Quantum Max Cut on a ring of 9 with third-neighbour bonds

On 9 qubits, hᵢⱼ = (1 − SWAPᵢⱼ)/2 projects on a singlet. Bound the top eigenvalue λ of Σ hᵢⱼ over the 18 edges 1–2, 1–4, 1–7, 1–9, 2–3, 2–5, 2–8, 3–4, 3–6, 3–9, 4–5, 4–7, 5–6, 5–8, 6–7, 6–9, 7–8, 8–9.

Bounds are rounded outwards (lower ones down, upper ones up). Percentages come from the printed bounds, and the share of λ that the matching achieves is rounded down.

Any state's score bounds λ from below. A maximum cut, {1,3,5,7,9} | {2,4,6,8}, misses 1–7, 1–9, 2–8, 3–9, and scores 14/2 as a product state. Singlets on the matching 1–9, 2–8, 3–6, 4–5 leave 1/4 on the other edges, and score 4 + 14/4 = 7.5.

From above, a star of d edges has Σh ≤ (d+1)/2, so the positive parts of 2⟨h⟩ − 1 form a fractional matching. Its dual, yᵢ + yⱼ ≥ 1 with y = 1/2 on every vertex, gives λ ≤ (18 + 4.5)/2 = 11.25.

Squares of Hermitian operators are nonnegative, and expand by h² = h and {hᵢⱼ, hᵢₖ} = (hᵢⱼ + hᵢₖ − hⱼₖ)/2. Images are under the 18 symmetries generated by (1 2)(3 9)(4 8)(5 7) and (1 9 8 7 6 5 4 3 2).
  (6 − 3(h₁₂ + h₁₉) − 2(h₁₄ + h₁₇))² = 36 − 16.5(h₁₂ + h₁₉) − 12(h₁₄ + h₁₇) − 3(h₂₄ + h₂₇ + h₄₉ + h₇₉) − 4.5h₂₉ − 2h₄₇, weight 6, 9 images
  (3 − 2(h₁₄ + h₁₇ + h₄₇))² = 9 − 6(h₁₄ + h₁₇ + h₄₇), weight 7, 3 images
The weighted sum is ≥ 0, with constant 9×6×36 + 3×7×9 = 2133. Dropping non-edges, each coefficient of −h should reach 198:
  9 edges like 1–2: 2×6×16.5 = 198
  9 edges like 1–4: 2×6×12 + 6×2 + 7×6 = 198
So λ ≤ 2133/198 < 10.7728.

Diagonalization certifies 9.61077 ≤ λ ≤ 9.61078. Measured from the lower end, the stars are 17% off and these squares 12%. At level k of a hierarchy, a semidefinite program finds the best sum of squares of degree-k polynomials in Paulis or swaps:
  Pauli level 1 (4 moments): λ ≤ 14.2180, 48% off
  swap level 1 (34 moments): λ ≤ 10.0729, 4.8% off
  Pauli level 2 (34 moments): λ ≤ 9.9424, 3.5% off
  swap level 1 plus products of two edges (124 moments, 0.2 s): λ ≤ 9.61078, <0.001% off

Uncertified ⟨h⟩ at swap level 1 (in brackets, one of several top eigenstates, symmetrized), for one edge of each symmetry class: 0.67 (0.63) on 1–2, 0.45 (0.44) on 1–4. The relaxation puts 12.373 on the 36 pairs within {1…9}, where a total spin ≥ 1/2 allows (9 − 1)(9 + 3)/8 = 12. That constraint alone gives 9.7927, closing 61% of the gap.

Total spin 9/2 scores 0. For each lower total spin S, the top eigenvalue, and its bound from swap level 1 with ⟨hS²⟩ = S(S+1)⟨h⟩ imposed:
  S = 7/2, irrep [8,1], dimension 9 − 1 = 8: x/2 ≈ 3.440, where x³ − 15x² + 72x − 111 = 0; bound 3.466
  S = 5/2, irrep [7,2], dimension 36 − 9 = 27: 6.220; bound 6.433
  S = 3/2, irrep [6,3], dimension 84 − 36 = 48: 8.271; bound 8.563
  S = 1/2, irrep [5,4], dimension 126 − 84 = 42: 9.611; bound 9.790
Only S = 1/2 has a bound reaching λ.

By the printed squares alone, the matching achieves 7.5/10.7728 ≥ 69.6% of λ. With an integral matching the star formula would read (18 + 4)/2 = 11, and the squares prove that too.